H at the focus of a paraboloid and in an electric field of 0.008, m = 1: bounding the mean square radius from both sides by a moment bootstrap

An electron moves at distance r from a nucleus of charge 1 fixed at the origin. An electric field of 0.008 is parallel to z. A hard wall confines it to r − z ≤ 6. E is the lowest level with angular momentum 1 about the z axis. In atomic units
  H = −∇²/2 + V, with V = z/125 − 1/r.
Take it as known from a trial state that E ≤ −0.036158. The trial state's other means are not bounds, however. The task is to bound the mean square radius in the exact state, without a basis set.

The configurations are |z| ≤ r with r − z ≤ 6. The lowest state is unique and has no nodes beyond those that its symmetry forces, so it is χ times a function of r and z, where χ = x + iy. As ∇²χ = 0, ∇²(χf) = χΔf, where Δf = ∇²f + 2∇χ·∇f/χ. Then
  |∇r|² = 1, |∇z|² = 1, ∇r·∇z = z/r, Δr = 4/r, Δz = 0.
The quantity to bound is the mean of O = r². In the trial state, which comes from a large variational calculation, this mean is about 20.9 (computed).

Let ψ be the lowest state, ⟨X⟩ the mean of X with weight |ψ|², and g = ∇ ln(ψ/χ). For any function f, ⟨f(H − E)⟩ = 0, which after integrating by parts reads
  ⟨f|g|²/2 + f(V − E) − Δf/4⟩ = 0.
For any vector field Y, integrating by parts gives
  ⟨Y·g + div Y/2⟩ = 0,
where div includes the weight |χ|², so that div(h∇v) = ∇h·∇v + hΔv. Here Y and ∇f must stay bounded near the charges, have no jumps, and grow at most like a power, so that no boundary term is left. The bootstrap keeps a few of these identities, forgets that they come from a wave function, and allows any probability distribution of the configuration and of g that satisfies them. The bound is the most extreme mean of any allowed distribution. An identity that this distribution already satisfies can't improve it alone. One that it violates may not either, if other distributions tie with it. To prove a bound, add the identities with multipliers, so that f and Y become sums. Completing the square in g gives
  ⟨f(V − E) − Δf/4 + div Y/2 − |Y|²/(2f)⟩ ≤ 0, provided that f ≥ 0.
As f ≥ 0, this stays true with E raised to −0.036158. Call the function in these brackets U. Then if O + U ≥ C everywhere, ⟨O⟩ ≥ C, and if O − U ≤ C everywhere, ⟨O⟩ ≤ C. “Proved” means that this was verified rigorously for all configurations by Bernstein subdivision. Proved bounds are rounded outwards. Limits are for ε → 0⁺, and a vanishing probability can still add to a mean that is large there. The distributions are rounded, so they meet even the kept identities only to within about 3% of their terms.

Each round scans a list of 26 simple identities for single additions, taking each f with its matching Y. It also looks for groups, by adding all the identities up to some degree and, if they gain, dropping the least useful in turn. It sets aside additions that gain too little, are numerically doubtful, or would bring more than 6 new identities or 14 in all. Of the rest it keeps the one with the largest estimate of ln(old gap/new gap)/(n + 1), even if another has a better bound. Here n is the number of identities added, and the gap is to the trial state's mean of O. Any other additions shown are picked afterwards, and only if their bounds are worse and don't nearly tie. The tests on the distributions also come afterwards, and play no part in the choice.

First the lower bound. Start with (1) and (2):
  (1) f = 1: ⟨|g|²⟩/2 + ⟨z⟩/125 − ⟨1/r⟩ − E = 0.
  (2) Y = ∇r: ⟨∇r·g⟩ + 2⟨1/r⟩ = 0.
With f = 20 and Y = 20∇r, ⟨O⟩ ≥ 4.3 is proved.

Round 1. Some of the candidate identities:
  (3) f = r: ⟨r|g|²⟩/2 − ⟨1/r⟩ − 1 + ⟨rz⟩/125 − E⟨r⟩ = 0.
  (4) f = r²: ⟨r²|g|²⟩/2 − 5/2 − ⟨r⟩ + ⟨r²z⟩/125 − E⟨r²⟩ = 0.
  (5) f = z: ⟨z|g|²⟩/2 + ⟨z²⟩/125 − ⟨z/r⟩ − E⟨z⟩ = 0.
  (6) Y = z∇r: ⟨z∇r·g⟩ + 5⟨z/r⟩/2 = 0.
  (7) Y = ∇z: ⟨∇z·g⟩ = 0.
  (8) Y = r∇r: ⟨r∇r·g⟩ + 5/2 = 0.
Adding identities to those kept so far would give (computed):
  (3) and (4): ⟨O⟩ ≥ 8.0
  (5) and (6): ⟨O⟩ ≥ 4.6
  (7): ⟨O⟩ ≥ 4.7
  (3) and (8): ⟨O⟩ ≥ 6.7
Keep (3) and (4). Leaving one of them out would give, for example (computed):
  (4) alone: no gain (meaning under about 1% of what is left to gain)
  (3) alone: no gain
With f = 90 − 20r + 1.3r² and Y = 35∇r, ⟨O⟩ ≥ 7.6 is proved.
One more round was tried, but did not end in a better proved bound.

Now the upper bound. Start with (1) and (2).
No bound is found with these alone, so the search first adds (3).
With f = 100 + 130r and Y = 300∇r, ⟨O⟩ ≤ 131 is proved.

Round 1. Some of the candidate identities:
  (9) f = r²z: ⟨r²z|g|²⟩/2 − 7⟨z⟩/2 − ⟨rz⟩ + ⟨r²z²⟩/125 − E⟨r²z⟩ = 0.
  (10) Y = r²z∇r: ⟨r²z∇r·g⟩ + 7⟨rz⟩/2 = 0.
  (11) Y = z∇z: ⟨z∇z·g⟩ + 1/2 = 0.
Adding identities to those kept so far would give (computed):
  (9) and (10): ⟨O⟩ ≤ 97
  (7): ⟨O⟩ ≤ 127
  (11): no gain
Keep (9) and (10). Leaving one of them out would give, for example (computed):
  (9) alone: no gain
With f = 7 + 80r + 1.7r²z and Y = (60 + r²z)∇r, ⟨O⟩ ≤ 99 is proved.
The allowed distribution with the largest ⟨O⟩ is about this one (computed), which no wave function has:
  probability 0.514 at r = 10.3, z = 4.3 (at the wall, at 65° to +z), with g = −0.321∇r
  probability 0.28 at r = 10.8, z = 4.8 (at the wall, at 64° to +z), with g = −0.34∇r
  probability 0.2 at r = 6.9, z = 0.9 (at the wall, at 83° to +z), with g = −0.163∇r
  probability 0.006 at r = 0.11, z = 0.11 (along +z), with g = −3.8∇r

Round 2. Some of the candidate identities, tested on this distribution with E = −0.036158:
  (7) as above.
    Here the left side is −0.138.
  (12) Y = r²∇z: ⟨r²∇z·g⟩ + ⟨z⟩ = 0.
    Here the left side is −12.4 + 3.7 ≈ −8.7.
  (13) Y = rz∇z: ⟨rz∇z·g⟩ + ⟨r⟩/2 + ⟨z²/r⟩/2 = 0.
    Here the left side is −5.27 + 4.85 + 0.77 ≈ 0.35.
  (14) Y = r∇z: ⟨r∇z·g⟩ + ⟨z/r⟩/2 = 0.
    Here the left side is −1.20 + 0.19 ≈ −1.01.
Adding identities to those kept so far would give (computed):
  (7): ⟨O⟩ ≤ 95
  (12): ⟨O⟩ ≤ 90
  (12) and (13): ⟨O⟩ ≤ 75
  (14): ⟨O⟩ ≤ 89
  (13): no gain
Keep (12) and (13). With f = 4 + 50r + 2r²z and Y = (50 + r²z)∇r + (5rz − 3r²)∇z, ⟨O⟩ ≤ 76 is proved.

Round 3. Adding identities to those kept so far would give (computed):
  (11): ⟨O⟩ ≤ 72
  (14): ⟨O⟩ ≤ 74
  (7): ⟨O⟩ ≤ 74
  (6), (7), (8), (11) and (14): ⟨O⟩ ≤ 58
Keep (6), (7), (8), (11) and (14). Leaving one of them out would give, for example (computed):
  (6), (7), (8) and (11) alone: ⟨O⟩ ≤ 64
  (6), (7), (11) and (14) alone: ⟨O⟩ ≤ 64
With f = 760 − 120r + 4.5r²z and Y = (380 − 60r − 46z + 2.5r²z)∇r + (−350 + 150r − 80z − 16r² + 16.2rz)∇z, ⟨O⟩ ≤ 60 is proved.

Round 4. Some of the candidate identities:
  (15) f = r³: ⟨r³|g|²⟩/2 − 9⟨r⟩/2 − ⟨r²⟩ + ⟨r³z⟩/125 − E⟨r³⟩ = 0.
  (16) Y = z²∇r: ⟨z²∇r·g⟩ + 3⟨z²/r⟩ = 0.
Adding identities to those kept so far would give (computed):
  (15): ⟨O⟩ ≤ 51
  (16): ⟨O⟩ ≤ 57
  (5): no gain
Keep (15). With f = 100 + 30r − r³ + 4.4r²z and Y = (152 − 20r − 6z + 1.5r²z)∇r + (−170 + 90r − 90z − 12r² + 17.7rz)∇z, ⟨O⟩ ≤ 53 is proved.

Together, 7.6 ≤ ⟨O⟩ ≤ 53.